The minimal polynomial of six Majorana fermions with four couplings

The γᵢ are Hermitian, with γᵢγⱼ + γⱼγᵢ = 2δᵢⱼ, and act on 8 states, of both fermion parities. A string is a Hermitian product such as iγ₁γ₂, and squares to 1. Without writing a matrix, find the lowest eigenvalue E₀ of
  (a) H = iγ₁γ₄ − 3γ₁γ₂γ₃γ₆ + 4γ₁γ₂γ₄γ₅ − 2γ₁γ₂γ₄γ₆
  (b) H = −iγ₁γ₄ − γ₁γ₂γ₃γ₆ + γ₁γ₂γ₄γ₅ + γ₁γ₂γ₄γ₆
  (c) H = iγ₁γ₄ − 4γ₁γ₂γ₃γ₆ + 3γ₁γ₂γ₄γ₅ − γ₁γ₂γ₄γ₆

Bounds are rounded outwards (lower ones down, upper ones up). Percentages come from the rounded numbers as printed, and are rounded up.

(a) In H², only commuting pairs leave cross terms:
  2(iγ₁γ₄)(4γ₁γ₂γ₄γ₅) = 8iγ₂γ₅
  2(iγ₁γ₄)(−2γ₁γ₂γ₄γ₆) = −4iγ₂γ₆
  2(−3γ₁γ₂γ₃γ₆)(4γ₁γ₂γ₄γ₅) = 24γ₃γ₄γ₅γ₆
Multiplying on,
  H² = 30 + 8iγ₂γ₅ − 4iγ₂γ₆ + 24γ₃γ₄γ₅γ₆
  H³ = 70iγ₁γ₄ − 186γ₁γ₂γ₃γ₆ + 200γ₁γ₂γ₄γ₅ − 64γ₁γ₂γ₄γ₆ + 12iγ₁γ₃ − 48γ₁γ₂γ₃γ₅
  H⁴ = 1556 + 480iγ₂γ₅ − 240iγ₂γ₆ + 1440γ₃γ₄γ₅γ₆

Try H⁴ = a + bH + cH² + dH³. Four of the coefficients require
  iγ₂γ₅: 8c = 480
  iγ₁γ₃: 12d = 0
  constant: a + 30c = 1556
  iγ₁γ₄: b + 70d = 0
The only solution is a = −244, b = 0, c = 60, d = 0, and it fits every string. No lower degree works, so the eigenvalues are exactly the roots of x⁴ − 60x² + 244. The largest x² is 30 + 4√41 ≈ 55.6125, so E₀ = −√(30 + 4√41).

For comparison, start from the uniform mixture with γ₁γ₂γ₄γ₅ = −1, γ₁γ₂γ₃γ₆ = 1. With c = cos θ and s = sin θ, U = exp(iθG/2) has U†PU = cP + i·sPG if P anticommutes with G. Apply U in turn for
  G = iγ₃γ₄, c₁ = 24/25, s₁ = 7/25
  G = γ₂γ₃γ₄γ₆, c₂ = 24/25, s₂ = 7/25
Only products of the fixed strings have nonzero means in the starting state, so ⟨iγ₁γ₄⟩ = −c₁s₂ = −168/625, ⟨γ₁γ₂γ₃γ₆⟩ = c₁c₂ = 576/625, ⟨γ₁γ₂γ₄γ₅⟩ = −c₁ = −24/25, ⟨γ₁γ₂γ₄γ₆⟩ = s₁c₂ = 168/625. This gives ⟨H⟩ = −168/625 − 3·(576/625) + 4·(−24/25) − 2·(168/625) = −7.4112. So −7.4574 ≤ E₀ ≤ −7.4573, and that state misses at most 0.62% of E₀.

(b) The cross terms are
  2(−iγ₁γ₄)(γ₁γ₂γ₄γ₅) = −2iγ₂γ₅
  2(−iγ₁γ₄)(γ₁γ₂γ₄γ₆) = −2iγ₂γ₆
  2(−γ₁γ₂γ₃γ₆)(γ₁γ₂γ₄γ₅) = 2γ₃γ₄γ₅γ₆
Multiplying on,
  H² = 4 − 2iγ₂γ₅ − 2iγ₂γ₆ + 2γ₃γ₄γ₅γ₆
  H³ = −8iγ₁γ₄ − 6γ₁γ₂γ₃γ₆ + 8γ₁γ₂γ₄γ₅ + 6γ₁γ₂γ₄γ₆ + 2iγ₁γ₃ + 2γ₁γ₂γ₃γ₅
  H⁴ = 28 − 16iγ₂γ₅ − 16iγ₂γ₆ + 16γ₃γ₄γ₅γ₆

Try H⁴ = a + bH + cH² + dH³. Four of the coefficients require
  iγ₂γ₅: −2c = −16
  iγ₁γ₃: 2d = 0
  constant: a + 4c = 28
  iγ₁γ₄: −b − 8d = 0
The only solution is a = −4, b = 0, c = 8, d = 0, which fits every string and gives x⁴ − 8x² + 4 = (x² − 2x − 2)(x² + 2x − 2). The factor x² + 2x − 2 first vanishes at −1 − √3 ≈ −2.73 and x² − 2x − 2 first vanishes at 1 − √3 ≈ −0.73. The lowest root is −1 − √3 ≈ −2.7321.

Dividing out that root leaves q(x) = x³ + (−1 − √3)x² + (−4 + 2√3)x − 2 + 2√3, with q(E₀) = −24 − 8√3, and the projector on the lowest level is
  q(H)/q(E₀) = (1/4)[1 + (i/2 + i√3/6)γ₁γ₄ + (√3/3)γ₁γ₂γ₃γ₆ + (−1/2 − √3/6)γ₁γ₂γ₄γ₅ − (√3/3)γ₁γ₂γ₄γ₆ − (i√3/3)γ₂γ₅ − (i√3/3)γ₂γ₆ + (√3/3)γ₃γ₄γ₅γ₆ + (−i/2 + i√3/6)γ₁γ₃ + (−1/2 + √3/6)γ₁γ₂γ₃γ₅].
Its trace is 8·(1/4) = 2, the number of ground states, and each coefficient in the bracket is that string's mean over them. As a check, ⟨H⟩ = −1/2 − √3/6 − √3/3 − 1/2 − √3/6 − √3/3 = −1 − √3.

(c) The cross terms are
  2(iγ₁γ₄)(3γ₁γ₂γ₄γ₅) = 6iγ₂γ₅
  2(iγ₁γ₄)(−γ₁γ₂γ₄γ₆) = −2iγ₂γ₆
  2(−4γ₁γ₂γ₃γ₆)(3γ₁γ₂γ₄γ₅) = 24γ₃γ₄γ₅γ₆
Multiplying on,
  H² = 27 + 6iγ₂γ₅ − 2iγ₂γ₆ + 24γ₃γ₄γ₅γ₆
  H³ = 47iγ₁γ₄ − 180γ₁γ₂γ₃γ₆ + 183γ₁γ₂γ₄γ₅ − 29γ₁γ₂γ₄γ₆ + 8iγ₁γ₃ − 24γ₁γ₂γ₃γ₅
  H⁴ = 1345 + 324iγ₂γ₅ − 108iγ₂γ₆ + 1296γ₃γ₄γ₅γ₆

Try H⁴ = a + bH + cH² + dH³. Four of the coefficients require
  iγ₂γ₅: 6c = 324
  iγ₁γ₃: 8d = 0
  constant: a + 27c = 1345
  iγ₁γ₄: b + 47d = 0
The only solution is a = −113, b = 0, c = 54, d = 0, which fits every string and gives x⁴ − 54x² + 113. The largest x² is 27 + 2√154 ≈ 51.8193, so E₀ = −√(27 + 2√154).

For comparison, start from the uniform mixture with γ₁γ₂γ₄γ₅ = −1, γ₁γ₂γ₃γ₆ = 1. Apply U in turn for
  G = γ₂γ₃γ₄γ₆, c₁ = 24/25, s₁ = 7/25
  G = iγ₅γ₆, c₂ = 40/41, s₂ = −9/41
Then ⟨iγ₁γ₄⟩ = −s₁ = −7/25, ⟨γ₁γ₂γ₃γ₆⟩ = c₁c₂ = 192/205, ⟨γ₁γ₂γ₄γ₅⟩ = −c₂ = −40/41, ⟨γ₁γ₂γ₄γ₆⟩ = −s₂ = 9/41. This gives ⟨H⟩ = −7/25 − 4·(192/205) + 3·(−40/41) − 9/41 = −7352/1025 ≤ −7.1726. So −7.1986 ≤ E₀ ≤ −7.1985, and that state misses at most 0.37% of E₀.